Lattice gas on the Shastry–Sutherland lattice, with V₁, V₂, V₅, W₁ and W₂

The infinite Shastry–Sutherland lattice has sites (1,−2), (−2,−1), (2,1), (−1,2), repeated with periods (6,0) and (0,6), with metric R² = x² + y². Each site has an occupation n = 0 or 1, and H = Σ V nᵢnⱼ + Σ W nᵢnⱼnₖ, counting each pair once, with couplings labelled by symmetry class. W₁ acts on every image of the triangle (2,1), (−1,2), (1,4) (1 per site). W₂ acts on every image of the right triangle (1,−2), (2,1), (−1,2) (2 per site).

class | R² | example | pairs per site
1 | 8 | (4,−1) to (2,1) | 1/2
2 | 10 | (2,1) to (−1,2) | 2
5 | 34 | (1,−2) to (−4,1) | 2

Bound the least energy per site E₀ at each density θ from 0 to 1, for (V₁, V₂, V₅, W₁, W₂) = (6, −6, 1, 2, 2), (6, 3, 1, −2, −1), (5, 1, 2, 1, 1), (10, 9, −2, 4, 1) and (3, 1, 1, 1, −1).

With spatial averages θ = ⟨n⟩, P = ⟨nᵢnⱼ⟩ and T = ⟨nᵢnⱼnₖ⟩, the energy per site is E = (1/2)V₁P₁ + 2V₂P₂ + 2V₅P₅ + W₁T₁ + 2W₂T₂. An inequality that holds in every state of a small cluster can be averaged over all the cluster's symmetry images. That makes it a linear constraint on these moments in any configuration, periodic or not. Below, a, b, c, … are the values on a cluster's sites, in order, and brackets give the classes of their pairs. Coexisting domains of two structures attain the chord between their points (θ, E). Kanamori's method proves a chord to be E₀ by writing E minus the chord as a sum of nonnegative terms.

For (6, −6, 1, 2, 2), E = 3P₁ − 12P₂ + 2P₅ + 2T₁ + 4T₂. A search of periodic cells suggests these structures, with moments (θ, P₁, P₂, P₅, T₁, T₂):
I: the empty lattice; (0, 0, 0, 0, 0, 0); E = 0
II: particles only where y ≡ 1, 2 mod 9 (12-site cell); (1/3, 0, 1/6, 0, 0, 0); E = −2
III: particles only where y ≡ 1 mod 3 (4-site cell); (1/2, 0, 1/4, 1/4, 0, 0); E = −5/2
IV: vacancies only where y ≡ 1, 2 mod 9 (12-site cell); (2/3, 1/3, 1/2, 1/3, 1/3, 1/3); E = −7/3
V: the full lattice; (1, 1, 1, 1, 1, 1); E = −1

On the right triangle a (1,−2), b (2,1), c (−1,2) [ab, bc in class 2; abc in T₂], L₁ = ⟨b(1−a)(1−c)⟩ = θ − 2P₂ + T₂ ≥ 0.
On the triangle a (2,1), b (−1,2), c (1,4) [ab, ac in class 2; abc in T₁], L₂ = ⟨a(1−b)(1−c)⟩ = θ − 2P₂ + T₁ ≥ 0.
Chord I–II is exact, as E + 6θ = 4L₁ + 2L₂ + 3P₁ + 2P₅ ≥ 0.
On (4,−1), (−1,2), (1,4) [bc in class 1; ab, ac in 5], the integer N = a+b+c has ⟨N⟩ = 3θ and ⟨N²⟩ = 3θ + 2P₁ + 4P₅, so (N−1)(N−2) ≥ 0 gives L₃ = 1 − 3θ + P₁ + 2P₅ ≥ 0.
Chord II–III is exact, as E − (−3θ − 1) = 4L₁ + 2L₂ + L₃ + 2P₁ ≥ 0.
On (4,−1), (2,1) [in class 1], L₄ = ⟨(1−a)(1−b)⟩ = 1 − 2θ + P₁ ≥ 0.
Chord III–IV is exact, as E − (θ − 3) = 4L₁ + 2L₂ + L₃ + 2L₄ ≥ 0.
On (1,−2), (−4,1) [in class 5], L₅ = ⟨(1−a)(1−b)⟩ = 1 − 2θ + P₅ ≥ 0.
Chord IV–V is exact, as E − (4θ − 5) = 4L₁ + 2L₂ + 3L₄ + 2L₅ ≥ 0.

So at chemical potential μ the ground state has θ = 1/3 for −6 < μ < −3, θ = 1/2 for −3 < μ < 1 and θ = 2/3 for 1 < μ < 4. A linear program at fixed θ also bounds E₀, starting from the range that the one-site moment leaves each term alone (Fréchet's inequalities). The table gives its bound at the θ of II, III and IV as larger clusters are admitted, and the worst gap there, relative to the 3/2 by which III beats a random arrangement with the same θ, which has E = −1.

θ | 1/3 | 1/2 | 2/3 | gap
each term alone (Fréchet) | −4 | −6 | −19/3 | 267%
plus L on ≤ 3 sites | −2 | −5/2 | −7/3 | 0

For (6, 3, 1, −2, −1), E = 3P₁ + 6P₂ + 2P₅ − 2T₁ − 2T₂. The candidates are:
I: θ = 0, E = 0
VI: particles only where x + y ≡ 1 mod 3 (4-site cell); (1/4, 0, 0, 0, 0, 0); E = 0
VII: particles only where y ≡ 1, 5 mod 9 (12-site cell); (1/3, 0, 0, 1/6, 0, 0); E = 1/3
VIII: particles only where x ≡ 0 mod 2 (4-site cell); (1/2, 1/2, 0, 0, 0, 0); E = 3/2
IX: vacancies only where x − y ≡ 1, 11 mod 12 (8-site cell); (3/4, 1/2, 1/2, 1/2, 1/4, 1/2); E = 4
V: θ = 1, E = 7

On (1,−2), (2,1), (−1,2) [ab in class 2; abc in T₂], L₆ = ⟨ab(1−c)⟩ = P₂ − T₂ ≥ 0.
On (2,1), (−1,2), (1,4) [bc in class 1; abc in T₁], L₇ = ⟨bc(1−a)⟩ = P₁ − T₁ ≥ 0.
Chord I–VI is exact, as E = 2L₆ + 2L₇ + P₁ + 4P₂ + 2P₅ ≥ 0.
On a (4,−1), b (2,1), c (−1,2), d (1,4) [ab, cd in 1; bc, bd in 2; ac, ad in 5; bcd in T₁], L₈ = ⟨abd + abc + acd(1−b) + (1−a)(1−b)(1−c)(1−d)⟩ = 1 − 4θ + 2P₁ + 2P₂ + 2P₅ − T₁ ≥ 0.
Chord VI–VII is exact, as E − (4θ − 1) = 2L₆ + L₇ + L₈ + 2P₂ ≥ 0.
On (2,1), (−1,2), (1,4) [bc in 1; ab, ac in 2; abc in T₁], L₉ = ⟨(1−a)(1−b)(1−c)⟩ = 1 − 3θ + P₁ + 2P₂ − T₁ ≥ 0.
Chord VII–VIII is exact, as E − (7θ − 2) = 2L₆ + L₈ + L₉ ≥ 0.
On a (4,−1), b (2,1), c (−1,2), d (1,4) [ab, cd in 1; bc, bd in 2; ac, ad in 5], N = a+b+c+d has ⟨N⟩ = 4θ and ⟨N²⟩ = 4θ + 4P₁ + 4P₂ + 4P₅, so (N−2)(N−3) ≥ 0 gives L₁₀ = 3 − 8θ + 2P₁ + 2P₂ + 2P₅ ≥ 0.
On a (1,−2), b (4,−1), c (2,1), d (−1,2) [bc in 1; ac, cd in 2; bd in 5; abc in T₁; acd in T₂], L₁₁ = ⟨a(1−b)(1−d) + bcd(1−a) + (1−a)(1−b)(1−c)(1−d)⟩ = 1 − 3θ + P₁ + 2P₂ + P₅ − T₁ − T₂ ≥ 0.
Chord VIII–IX is exact, as E − (10θ − 7/2) = L₆ + L₉ + (1/2)L₁₀ + L₁₁ ≥ 0.
Chord IX–V is exact, as E − (12θ − 5) = L₄ + 2L₅ + 2L₆ + 2L₉ ≥ 0.
So θ = 1/4 for 0 < μ < 4, θ = 1/3 for 4 < μ < 7, θ = 1/2 for 7 < μ < 10 and θ = 3/4 for 10 < μ < 12. At θ = 1/2 the linear program's bound, with Fréchet's inequalities always kept, drops from 3/2 to 1 without L₉. No other single L matters there.

For (5, 1, 2, 1, 1), E = (5/2)P₁ + 2P₂ + 4P₅ + T₁ + 2T₂. The candidates are:
I: θ = 0, E = 0
VI: θ = 1/4, E = 0
II: θ = 1/3, E = 1/3
VIII: θ = 1/2, E = 5/4
X: vacancies only where x − y ≡ 2 mod 3 (4-site cell); (3/4, 1/2, 1/2, 1/2, 1/4, 1/4); E = 5
V: θ = 1, E = 23/2

Chord I–VI is exact, as E = (5/2)P₁ + 2P₂ + 4P₅ + T₁ + 2T₂ ≥ 0.
Chord VI–II is exact, as E − (4θ − 1) = L₈ + (1/2)P₁ + 2P₅ + 2T₁ + 2T₂ ≥ 0.
Chord II–VIII is exact, as E − ((11/2)θ − 3/2) = (1/2)L₃ + L₈ + P₅ + 2T₁ + 2T₂ ≥ 0.
On (2,1), (−1,2) [in class 2], L₁₂ = ⟨(1−a)(1−b)⟩ = 1 − 2θ + P₂ ≥ 0.
On the square a (1,−2), b (−2,−1), c (2,1), d (−1,2), add these lines, whose means follow the arrows:
  −(a + b + c + d) → −4θ
  abc + abd + acd + bcd → 4T₂
Over 2⁴ states the least sum is −2, so L₁₃ = 1 − 2θ + 2T₂ ≥ 0.
On a (4,−1), b (2,1), c (−1,2), d (1,4) [ab in 1; ac, ad in 5; bcd in T₁], L₁₄ = ⟨abcd + b(1−a)(1−c)(1−d) + (1−a)(1−b)(1−d) + (1−a)(1−b)(1−c)⟩ = 2 − 5θ + P₁ + 2P₅ + T₁ ≥ 0.
Chord VIII–X is exact, as E − (15θ − 25/4) = (1/2)L₅ + (3/4)L₁₀ + (1/2)L₁₂ + L₁₃ + L₁₄ ≥ 0.
Chord X–V is exact, as E − (26θ − 29/2) = 2L₁ + L₂ + (5/2)L₄ + 4L₅ + 8L₁₂ ≥ 0.
So θ = 1/4 for 0 < μ < 4, θ = 1/3 for 4 < μ < 11/2, θ = 1/2 for 11/2 < μ < 15 and θ = 3/4 for 15 < μ < 26.

For (10, 9, −2, 4, 1), E = 5P₁ + 18P₂ − 4P₅ + 4T₁ + 2T₂. The candidates are:
I: θ = 0, E = 0
VII: θ = 1/3, E = −2/3
XI: particles only where y ≡ 1, 5, 8, 10 mod 12 (8-site cell); (1/2, 1/4, 1/8, 3/8, 0, 0); E = 2
XII: vacancies only where y ≡ 1, 5 mod 9 (12-site cell); (2/3, 1/3, 1/3, 1/2, 0, 1/6); E = 6
XIII: vacancies only where y ≡ 1, 8 mod 12 (8-site cell); (3/4, 1/2, 1/2, 5/8, 1/4, 1/4); E = 21/2
V: θ = 1, E = 25

On the sites of L₃, (b+c−a)(b+c−a−1) ≥ 0 gives L₁₅ = θ + P₁ − 2P₅ ≥ 0.
Chord I–VII is exact, as E + 2θ = 2L₁₅ + 3P₁ + 18P₂ + 4T₁ + 2T₂ ≥ 0.
On a (1,−2), b (−2,−1), c (2,1), d (−1,2), e (1,4) [ab, ac, bd, cd, ce in 2; ad, bc in a further class 3, with R² = 20; be in 5; abc, acd, bcd in T₂], L₁₆ = ⟨2b(1−c)(1−e) + 2ce(1−b) + abd(1−c) + (1−a)(1−b)(1−c)(1−d)⟩ = 1 − 2θ + 6P₂ − 2P₅ − 3T₂ ≥ 0.
Chord VII–XI is exact, as E − (16θ − 6) = (9/2)L₉ + (1/2)L₁₅ + (3/2)L₁₆ + (17/2)T₁ + (13/2)T₂ ≥ 0.
On a (1,−2), b (4,−1), c (2,1), d (−1,2) [bc in 1; cd in 2; bd in 5; abc in T₁; acd in T₂], L₁₇ = ⟨ab(1−d) + b(1−a)(1−c)(1−d) + cd(1−a)(1−b)⟩ = θ − P₁ + P₂ − P₅ + T₁ − T₂ ≥ 0.
Chord XI–XII is exact, as E − (24θ − 10) = (15/2)L₉ + (5/2)L₁₃ + (1/2)L₁₅ + 3L₁₇ + (17/2)T₁ ≥ 0.
Chord XII–XIII is exact, as E − (54θ − 30) = 4L₂ + 3L₄ + 26L₁₂ + L₁₃ + 2L₁₅ ≥ 0.
Chord XIII–V is exact, as E − (58θ − 33) = 2L₁ + 4L₂ + 3L₄ + 30L₁₂ + 2L₁₅ ≥ 0.
So θ = 1/3 for −2 < μ < 16, θ = 1/2 for 16 < μ < 24, θ = 2/3 for 24 < μ < 54 and θ = 3/4 for 54 < μ < 58. At θ = 2/3 the linear program's bound drops from 6 to 17/3 without L₁₃. No other single L matters there.

For (3, 1, 1, 1, −1), E = (3/2)P₁ + 2P₂ + 2P₅ + T₁ − 2T₂. The candidates are:
I: θ = 0, E = 0
XIV: particles only at (10,−7), (1,−2), (−2,−1), (2,1), (8,1), (−1,2), (8,7), (−7,8), (−1,8), (7,10), with periods (18,0), (0,18) (36-site cell); (5/18, 0, 1/9, 0, 0, 1/9); E = 0
XV: particles only at (1,−8), (4,−7), (1,−2), (−2,−1), (2,1), (−1,2), (−4,7), (−1,8), with periods (12,0), (6,18) (24-site cell); (1/3, 0, 1/6, 1/24, 0, 1/6); E = 1/12
XVI: particles only where 4x + 3y ≡ 1, 2, 7, 10, 14, 17, 22, 23 mod 30 (20-site cell); (2/5, 0, 1/5, 1/10, 0, 1/5); E = 1/5
XVII: particles only where 3x − y ≡ 1, 11 mod 12 (8-site cell); (1/2, 0, 1/4, 1/4, 0, 1/4); E = 1/2
IX: θ = 3/4, E = 2
V: θ = 1, E = 9/2

Chord I–XIV is exact, as E = 2L₆ + (3/2)P₁ + 2P₅ + T₁ ≥ 0.
On a (−2,−1), b (4,−1), c (−4,1), d (2,1), e (−1,2), f (1,4), add:
  −(a + b + e + f) → −4θ
  ac + bd + ef → 3P₁
  ae + de → 2P₂
  af + be + bf + cf → 4P₅
  ab − cd → 0, in a further class 6, with R² = 36
  −def → −T₁
  −ade → −T₂
Over 2⁶ states the least sum is −1, so L₁₈ = 1 − 4θ + 3P₁ + 2P₂ + 4P₅ − T₁ − T₂ ≥ 0.
On a cluster of 10 sites, optimized weights (not listed), checked on all 2¹⁰ states, give L₁₉ = 2 − 6θ + 9P₁ + 15P₂ + 12P₅ − 18T₂ ≥ 0.
Chord XIV–XV is exact, as E − ((3/2)θ − 5/12) = (1/4)L₆ + (1/4)L₁₈ + (1/12)L₁₉ + (5/4)T₁ ≥ 0.
Chord XV–XVI is exact, as E − ((7/4)θ − 1/2) = (1/4)L₂ + (3/2)L₆ + (1/2)L₁₈ + (5/4)T₁ ≥ 0.
Chord XVI–XVII is exact, as E − (3θ − 1) = L₃ + 2L₆ + (1/2)P₁ + T₁ ≥ 0.
Chord XVII–IX is exact, as E − (6θ − 5/2) = (1/2)L₂ + 2L₆ + (1/2)L₁₀ + (1/2)L₁₄ ≥ 0.
Chord IX–V is exact, as E − (10θ − 11/2) = L₂ + (3/2)L₄ + 2L₅ + 2L₆ + 2L₁₂ ≥ 0.
So θ = 5/18 for 0 < μ < 3/2, θ = 1/3 for 3/2 < μ < 7/4, θ = 2/5 for 7/4 < μ < 3, θ = 1/2 for 3 < μ < 6 and θ = 3/4 for 6 < μ < 10. At θ = 1/2 the linear program's bound drops from 1/2 to 19/48 without L₆. No other single L matters there.

The searches whose results were kept took 1 s.